Testing a local energy checked on a grid for a linear potential in two dimensions

(a) A particle in two dimensions has H = −∇² + V with V = r/4 (ħ²/2m = 1). E₀ is its lowest energy with angular momentum ℓ = 1. Writing ψ = re^(iθ)f(r) makes f a radial function in 4 dimensions, with ∇²f = f″ + 3f′/r and weight r³. Let C be the least value of Hξ/ξ at r = 1/2, 1, 3/2 and 2, where ξ > 0 stands for f and has −ξ′/ξ = 1. Prove or refute the claim E₀ ≥ C.
(b) E₀ is its lowest energy with angular momentum ℓ = 2. Writing ψ = r²e^(2iθ)f(r) makes f a radial function in 6 dimensions, with ∇²f = f″ + 5f′/r and weight r⁵. The rest is as in (a).

Bounds are rounded outwards (lower ones down, upper ones up), and energy variances are rounded up. Gaps and percentages come from the rounded numbers as printed.

(a) The local energy is r/4 + 3/r − 1, with the values
  r = 1/2: 1/8 − 1 + 6 = 41/8
  r = 1: 1/4 − 1 + 3 = 9/4
  r = 3/2: 3/8 − 1 + 2 = 11/8
  r = 2: 1/2 − 1 + 3/2 = 1
so C = 1. But at r = 4 it is 1 − 1 + 3/4 = 3/4, which is lower, so Barta's inequality with ξ does not give C.

Let E₁ be the next level in this sector. The Coulomb potential V₀ = −3/r has levels eₙ = −9/(2n + 3)². Since
  r(V − V₀ − 12/7) = r²/4 − 12r/7 + 3 = (1/4)(r − 24/7)² + 3/49 ≥ 0
min–max gives E₁ ≥ −9/25 + 12/7 = 237/175 > 27/20. If E₁ ≥ ρ, then (H − E₀)(H − ρ) ≥ 0, so a state of mean energy η < ρ and variance σ² gives Temple's bounds η − σ²/(ρ − η) ≤ E₀ ≤ η.

For f = (1 + 5r/3)φ with φ = e^(−5r/6), (H − 1)f = (5r²/12 − 139r/54 + 21/4 − 5/(2r))φ. Averaging over the normalized φ², ⟨rⁿ⁺¹⟩/⟨rⁿ⟩ = 3(n + 4)/5, so ⟨1/r²⟩ = 25/54, ⟨1/r⟩ = 5/9, ⟨r⟩ = 12/5, ⟨r²⟩ = 36/5, ⟨r³⟩ = 648/25 and ⟨r⁴⟩ = 13608/125. Then
  ‖f‖² = ⟨25r²/9 + 10r/3 + 1⟩ = 20 + 8 + 1 = 29
  (f, (H − 1)f) = ⟨25r³/36 − 1255r²/324 + 667r/108 + 13/12 − 5/(2r)⟩ = 18 − 251/9 + 667/45 + 13/12 − 25/18 = 833/180
  ‖(H − 1)f‖² = ⟨25r⁴/144 − 695r³/324 + 64157r²/5832 − 262r/9 + 17467/432 − 105/(4r) + 25/(4r²)⟩ = 189/10 − 278/5 + 64157/810 − 1048/15 + 17467/432 − 175/12 + 625/216 = 8959/6480
so η = 1 + (833/180)/29 = 6053/5220 and σ² = (8959/6480)/29 − (833/5220)² < 0.0223. Thus E₀ ≥ 6053/5220 − 0.0223/(27/20 − 6053/5220) > 1.042. That exceeds C, so the claim is true here.

So 1.042 ≤ E₀ ≤ 1.160, a gap of 10% of the height above the bottom of the well. Numerically (uncertified) E₀ ≈ 1.1398. On the same scale the lower bound misses it by 8.6%, and the upper by 1.8%. C = 1 lies below the numerical E₀ by 12% of that scale.

(b) The local energy is r/4 + 5/r − 1, with the values
  r = 1/2: 1/8 − 1 + 10 = 73/8
  r = 1: 1/4 − 1 + 5 = 17/4
  r = 3/2: 3/8 − 1 + 10/3 = 65/24
  r = 2: 1/2 − 1 + 5/2 = 2
so C = 2. But at r = 5 it is 5/4 − 1 + 1 = 5/4, which is lower, so Barta's inequality with ξ does not give C.

The state f = e^(−a²r²/2) has ⟨rⁿ⁺²⟩/⟨rⁿ⟩ = (n + 6)/(2a²) and ⟨r⟩ = 15√π/(16a), and kinetic energy 3a². So ⟨H⟩ = 3a² + 15√π/(64a), which has a minimum near a = 0.411, and a = 2/5 gives E₀ ≤ 12/25 + 75√π/128 < 1.5186. That is less than C, so the claim is false.

A valid lower bound. For real W(r), integrating ‖f′ + Wf‖² by parts gives H = A†A + U, with A = d/dr + W and U = V + div W − W², where div W = W′ + 5W/r (it is enough to treat f that vanish near r = 0). As A†A ≥ 0, E₀ ≥ inf U, and a number lies under U if the difference can be written with no negative term. With W = a, U = r/4 − a² + 5a/r, and inf U is largest near a = 0.678. For W = 2/3,
  div W = 10/(3r) and W² = 4/9
  U = r/4 − 4/9 + 10/(3r)
  r(U − 11/8) = r²/4 − 131r/72 + 10/3 = (1/4)(r − 131/36)² + 119/5184 ≥ 0
so E₀ ≥ 11/8 = 1.375.

So 1.3750 ≤ E₀ ≤ 1.5186, a gap of 9.5% of the height above the bottom of the well. Numerically (uncertified) E₀ ≈ 1.51498. On the same scale the lower bound misses it by 9.2%, and the upper by 0.24%. C = 2 lies above the numerical E₀ by 32% of that scale.